Seven quantum particles joined as a network of 11 bonds: bounds from springs

Seven distinguishable particles of mass 1 move in the three-dimensional continuum at zero total momentum. They are bonded along 14, 15, 23, 24, 25, 34, 35, 36, 37, 45, 67, and H = Σpᵢ²/2mᵢ + Σ_bonds v(r), with ħ = 1. Bound the ground-state energy E for v = ln r and v = r.

Bounds are rounded outwards (lower ones down, upper ones up), and the constants in their formulas in the safe direction. Percentages come from the printed numbers.

If the kinetic energy is at least Σap², with each p conjugate to its bond, then E is at least the sum of the lowest levels e(a) of ap² + v. The naive split divides each particle's 1/2m equally among its bonds. Any springs kr²/2 on the bonds give a split that wastes nothing: if their ground state has ⟨r²⟩ = (3/2)D on a bond, then a = kD²/2 and p = Σₗ⟨rₗ·r⟩pₗ/⟨r²⟩ (optimized Hall–Post). In the tables D, a and e are rounded down in turn, and sums count each bond of a row. For k = 1 the normal modes' z = ω² solve (z − 3)(z − 5)(z⁴ − 14z³ + 65z² − 112z + 56) = 0, and are 0.839, 2.31, 3, 4.69, 5, 6.16, so Σω = ΣD ≈ 11.05.
bonds | naive a | D | a
14, 15 | 1/4 + 1/8 = 3/8 | 1.065743 | 0.567904
23 | 1/6 + 1/10 = 4/15 | 0.956145 | 0.457106
24, 25 | 1/6 + 1/8 = 7/24 | 0.964059 | 0.464704
34, 35 | 1/10 + 1/8 = 9/40 | 0.917373 | 0.420786
36, 37 | 1/10 + 1/4 = 7/20 | 1.076022 | 0.578911
45 | 1/8 + 1/8 = 1/4 | 0.894427 | 0.399999
67 | 1/4 + 1/4 = 1/2 | 1.154700 | 0.666666

For v = ln r, scaling gives e(a) ≥ 1.04433 + (ln a)/2. The best springs obey k ∝ 1/D, solved by iteration (0.06 s) and rounded.
bond | naive e | e at k = 1 | tuned k | D | a | e
14 (×2) | 0.5539 | 0.7614 | 0.78 | 1.18209 | 0.54496 | 0.7408
23 | 0.3834 | 0.6529 | 0.93 | 0.99293 | 0.45844 | 0.6543
24 (×2) | 0.4282 | 0.6611 | 0.92 | 1.00137 | 0.46126 | 0.6574
34 (×2) | 0.2985 | 0.6115 | 0.98 | 0.94474 | 0.43734 | 0.6308
36 (×2) | 0.5194 | 0.7710 | 0.74 | 1.25166 | 0.57966 | 0.7716
45 | 0.3511 | 0.5861 | 1 | 0.92450 | 0.42735 | 0.6192
67 | 0.6977 | 0.8415 | 0.66 | 1.39346 | 0.64077 | 0.8217
Summing over bonds gives E ≥ 5.0322 (naive), 7.6905 (k = 1) and 7.6964 (tuned k). Parabolas α + 0.521 kr²/2 that touch v lie above it, so envelope theory gives Σα + (3/2)Σω ≤ −1.0167 + 15.2376 × √0.521, and E ≤ 9.9819. A Gaussian with variances sD has ⟨H⟩ ≤ 3.8094/s + 5.5 ln s + 4.4724, so E ≤ 7.9524 at s = 0.693. Write it as exp(−ρ²/4s). Any function of this hyperradius ρ sees at most −0.84654∇² + 11 ln ρ − 11.113 in 18 dimensions, the operator that reproduces those terms, so E ≤ 7.9022.
Thus 7.6964 ≤ E ≤ 7.9022. Relative to ⟨T⟩ = 5.5, the three splits fall short by 52%, 3.8% and 3.7%, and the envelope misses by 38%. Tuning the springs closes 3% of the gap left at k = 1.

For v = r, scaling gives e(a) ≥ 2.3381 a^(1/3). The best springs obey k ∝ 1/√D, solved by iteration (0.06 s) and rounded.
bond | naive e | e at k = 1 | tuned k | D | a | e
14 (×2) | 1.686 | 1.93622 | 0.9 | 1.113755 | 0.558202 | 1.92513
23 | 1.504 | 1.80108 | 0.97 | 0.972169 | 0.458379 | 1.80276
24 (×2) | 1.550 | 1.81101 | 0.96 | 0.981534 | 0.462436 | 1.80806
34 (×2) | 1.422 | 1.75206 | 0.99 | 0.929492 | 0.427657 | 1.76154
36 (×2) | 1.647 | 1.94864 | 0.89 | 1.140011 | 0.578333 | 1.94800
45 | 1.472 | 1.72272 | 1 | 0.908153 | 0.412370 | 1.74030
67 | 1.855 | 2.04251 | 0.86 | 1.237968 | 0.659002 | 2.03466
Summing over bonds gives E ≥ 17.441 (naive), 20.46217 (k = 1) and 20.46318 (tuned k). Parabolas α + 0.814 kr²/2 that touch v lie above it, so envelope theory gives Σα + (3/2)Σω ≤ 7.228 + 16.013 × √0.814, and E ≤ 21.676. A Gaussian with variances sD has ⟨H⟩ ≤ 4.0031/s + 17.885 √s, so E ≤ 20.523 at s = 0.585. Functions of its hyperradius see at most −0.88958∇² + 4.2745 ρ in 18 dimensions, so E ≤ 20.510.
Thus 20.46318 ≤ E ≤ 20.510. Relative to the best upper bound, the three splits fall short by 15%, 0.23% and 0.23%, and the envelope misses by 5.7%. Tuning the springs closes 2% of the gap left at k = 1.